Delsarte–Yudin bounds for 20 quaternionic lines on ℍP² with the Yukawa repulsion exp(−5r)/r

N = 20 lines in quaternionic 3-space act as classical particles. Unit vectors x and y have the distance r = √(1 − |⟨x,y⟩|²). The energy E sums exp(−5r)/r over all 190 pairs, and E₀ is its minimum.

Bounds are rounded outwards (lower ones down, upper ones up). Gaps come from the printed bounds.

Write exp(−5r)/r as f(t), with t = |⟨x,y⟩|². The zonal polynomials of ℍP² are P₁ = (3t − 1)/2, P₂ = (28t² − 21t + 3)/10, P₃ = (30t³ − 36t² + 12t − 1)/5, P₄ = (99t⁴ − 165t³ + 90t² − 18t + 1)/7, … By the addition theorem, each structure factor S_k = 1 + (1/10) Σ_pairs P_k(t) is a sum of squares. For h = Σ c_k P_k,
E = 200 c₀ − 10 h(1) + Σ_pairs (f − h) + 10 Σ_(k≥1) c_k S_k,
so E₀ ≥ 200 c₀ − 10 h(1) if h ≤ f and c₁, c₂, … ≥ 0.

Where should h touch f? The uniform moments are ⟨t^j⟩ = 1/3, 1/7, 1/14, … If S₁ to S_m vanished, a particle's 19 partners would have Σ t^j = 20⟨t^j⟩ − 1 = 17/3, 13/7, 3/7, … up to j = m. Rule m, the Gauss or Radau quadrature for these sums, puts w partners at each root t of a polynomial. As f's derivatives are nonnegative, its Hermite interpolant there is an h ≤ f. Each has c_k ≥ 0, and proves E₀ ≥ 10 Σ w f. The last column is the rule's own 1 + Σ w P_(m+1)(t), which no real configuration can make negative. All entries are calculated from the unrounded t and w.
m | polynomial | t (w) | f(t) | lower bound | S_(m+1)
1 | 57t − 17 | 0.298 (19) | 0.01811 | 3.440 | −0.47
2 | t(119t − 39) | 0 (1.71), 0.328 (17.29) | 0.006738, 0.02022 | 3.6114 | 1.1
At m = 3, 28t² + 21t − 9 has a root outside (0, 1). Rule 2 has S₄ = 1.5, S₅ = 0.59, S₆ = 1.1, S₇ = 0.99, S₈ = 1.0, and nothing negative up to k = 14, so by duality those degrees add nothing.

For an explicit h of degree 2, round the nodes to 0, 0.33, 0.33 (doubled where h is tangent). Calculated unrounded and shown to 6 decimals, f's divided differences are
order 0: 0.006738, 0.020396, 0.020396
order 1: 0.041387, 0.077513
order 2: 0.109475
h = 0.006738 + 0.041387t + 0.109475t(t − 0.33)
= 0.006738 + 0.00526t + 0.109475t²
= 0.024131 + 0.058244 P₁ + 0.039098 P₂.
Here f − h = t(t − 0.33)² f⁽³⁾(ξ)/6 ≥ 0, h(1) = 0.121473 and E₀ ≥ 3.611.

The best of 1000 numerical descents has, numerically, 2 kinds of site (12 + 8). Its pairs lie at t = 0 (×12), 1/9 (×12), 1/3 (×166), where f = 0.006738, 0.009512, 0.02066. Its verified energy gives 3.6114 ≤ E₀ ≤ 3.6239. Random positions average 5.974, so the correlation energy (the amount that the upper bound saves) is 2.350. Relative to the correlation energy, the gap is 7.8% at degree 1 and 0.53% at 2.

Of the remaining gap of 0.0125, Σ (f − h) supplies 81.6% (all shares are uncertified, and from unrounded values). Here the trial's pairs are assigned to the relaxed optimum's nearest shell in t:
r | partners, relaxed | partners, trial | share of gap
0.820 | 17.3 | 16.6 | 3.1%
1.000 | 1.71 | 2.4 | 78.5%
The S_k supply 18.4%. Forbidding P_k at degree 2 adds the last column to the relative gap. A 0 means zero within the solvers' tolerance.
k | c_k | relaxed S_k | trial S_k | share of gap | loss
1 | 0.0580 | 0 | 0 | 0% | 99%
2 | 0.0387 | 0 | 0.0059 | 18.4% | 7.3%

No slack term can exceed the gap, so a ground state has every r ≥ 0.65 (by interval bounds on the last f − h; the trial's least is 0.816) and S₁ ≤ 0.0125/(10c₁) ≤ 0.022.